A Delsarte–Yudin test of a cyclic code of length 21 and dimension 11 over GF(2) as a ground state of −ln r on S²⁰

N = 2048 classical particles lie on the unit sphere in ℝ²¹, and r is the chord between two. The energy E sums −ln r over all 2096128 pairs, and E₀ is its minimum. The candidate is the sequences of length 21 over GF(2) that obey the linear recurrence with characteristic polynomial z¹¹ + z⁹ + z⁴ + z³ + 1, with each symbol replaced by ±1 and the whole vector normalized.

Bounds are rounded outwards (lower ones down, upper ones up). Unlike other decimals, differences from a bound (also as percentages) use its printed value.

Words that differ in w places have the inner product 1 − (2/21)w. The code is linear, and listing it gives each word's partners as 168 at w = 6, 210 at w = 8, 1008 at w = 10, 280 at w = 12, 360 at w = 14, 21 at w = 16.

With t = x·y = 1 − r²/2, a pair has f(t) = −½ ln(2 − 2t). The zonal polynomials of S²⁰ are P₁ = t, P₂ = (21t² − 1)/20, P₃ = (23t³ − 3t)/20, P₄ = (575t⁴ − 138t² + 3)/440, P₅ = (135t⁵ − 50t³ + 3t)/88, P₆ = (1305t⁶ − 675t⁴ + 75t² − 1)/704, P₇ = (8091t⁷ − 5481t⁵ + 945t³ − 35t)/3520, … Decimals are calculated from unrounded values, and then rounded.
t | partners n | f | P₂ | P₃ | P₄ | P₅
−11/21 | 21 | −0.5571803 | 5/21 | −803/9261 | 40955/2139291 | 1501/453789
−1/3 | 360 | −0.4904146 | 1/15 | 1/135 | −53/4455 | 1/297
−1/7 | 280 | −0.4133393 | −1/35 | 31/1715 | 127/132055 | −611/184877
1/21 | 1008 | −0.3221785 | −1/21 | −65/9261 | 1189/194481 | 709/453789
5/21 | 210 | −0.2106067 | 1/105 | −187/9261 | −0.0067620 | 8095/4991679
3/7 | 168 | −0.0667657 | 1/7 | 9/343 | −177/26411 | −1467/184877
So E/N = ½ Σ n f = −342.0925. The candidate's structure factors S_k = 1 + Σ n P_k are S₁ = 0, S₂ = 0, S₃ = 0, S₄ = 102400/101871, S₅ = 51200/26411, S₆ = 0.12473, S₇ = 0.47593, so it's a 3-design. Any configuration's S_k are sums of squares, and for h = Σ c_k P_k,
2E/N = 2048c₀ − h(1) + Σ n (f − h) + Σ_(k≥1) c_k S_k.
A bound needs h ≤ f and c₁, c₂, … ≥ 0.

In an ideal 6-design, the 2047 partners would have Σt = −1, Σt² = 2027/21, Σt³ = −1, Σt⁴ = 1887/161, Σt⁵ = −1, Σt⁶ = 1243/805. Radau quadrature puts them at −1 and the roots of 455975t³ + 51543t² − 54717t − 2241, that is at −1, −0.389, −0.04, 0.316, with weights 0.04, 288.09, 1249.16, 509.72. Let h touch f nearby. The divided differences of f at −1, −5/13, −5/13, −1/15, −1/15, 4/13, 4/13 start, order by order, with −0.6931472, 0.2987764, 0.1012939, 0.05709665, 0.03780794, 0.03833513, 0.04223742.
Newton's products expand as
t + 1 = 1 + P₁
(t + 1)(t + 5/13) = 118/273 + (18/13) P₁ + (20/21) P₂
(t + 1)(t + 5/13)² = 824/3549 + (4072/3887) P₁ + (460/273) P₂ + (20/23) P₃
(t + 1)(t + 5/13)²(t + 1/15) = 80032/1224405 + (26152/58305) P₁ + (64648/53235) P₂ + (1432/897) P₃ + (88/115) P₄
(t + 1)(t + 5/13)²(t + 1/15)² = 472312/18366075 + (175672/874575) P₁ + (558736/798525) P₂ + (697168/524745) P₃ + (32648/22425) P₄ + (88/135) P₅
(t + 1)(t + 5/13)²(t + 1/15)²(t − 4/13) = 43832/26528775 + (281464/11369475) P₁ + (781072/5767125) P₂ + 0.4457558 P₃ + 0.8335809 P₄ + (27368/26325) P₅ + (704/1305) P₆
So h = −0.3338046 + 0.5245478 P₁ + 0.2711347 P₂ + 0.1797661 P₃ + 0.1199508 P₄ + 0.06889969 P₅ + 0.02278555 P₆. The slack f − h = (t + 1)(t + 5/13)²(t + 1/15)²(t − 4/13)² f⁽⁷⁾(ξ)/5040 is nonnegative, like every derivative of f. Hence E₀/N ≥ (2048c₀ − h(1))/2 ≈ (2048 × (−0.3338046) − 0.85328)/2, and
−342.243 ≤ E₀/N ≤ −342.092.

These bounds differ by 0.151, which is 31% of the 0.488 saved over random positions. Of the slack, 0.2% comes from t = −11/21, 0.2% from t = −1/3, 0.2% from t = −1/7, 2.2% from t = 1/21, 0.7% from t = 5/21, 10.9% from t = 3/7, 40.2% from S₄, 44.5% from S₅ and 0.9% from S₆.

Lower degrees give −355 (degree 1, contacts at −0.0005), −347.4 (degree 2, contacts at −1, 0.047), −342.70 (degree 3, contacts at −0.222, 0.212), −342.42 (degree 4, contacts at −1, −0.177, 0.246) and −342.25 (degree 5, contacts at −0.391, −0.041, 0.315).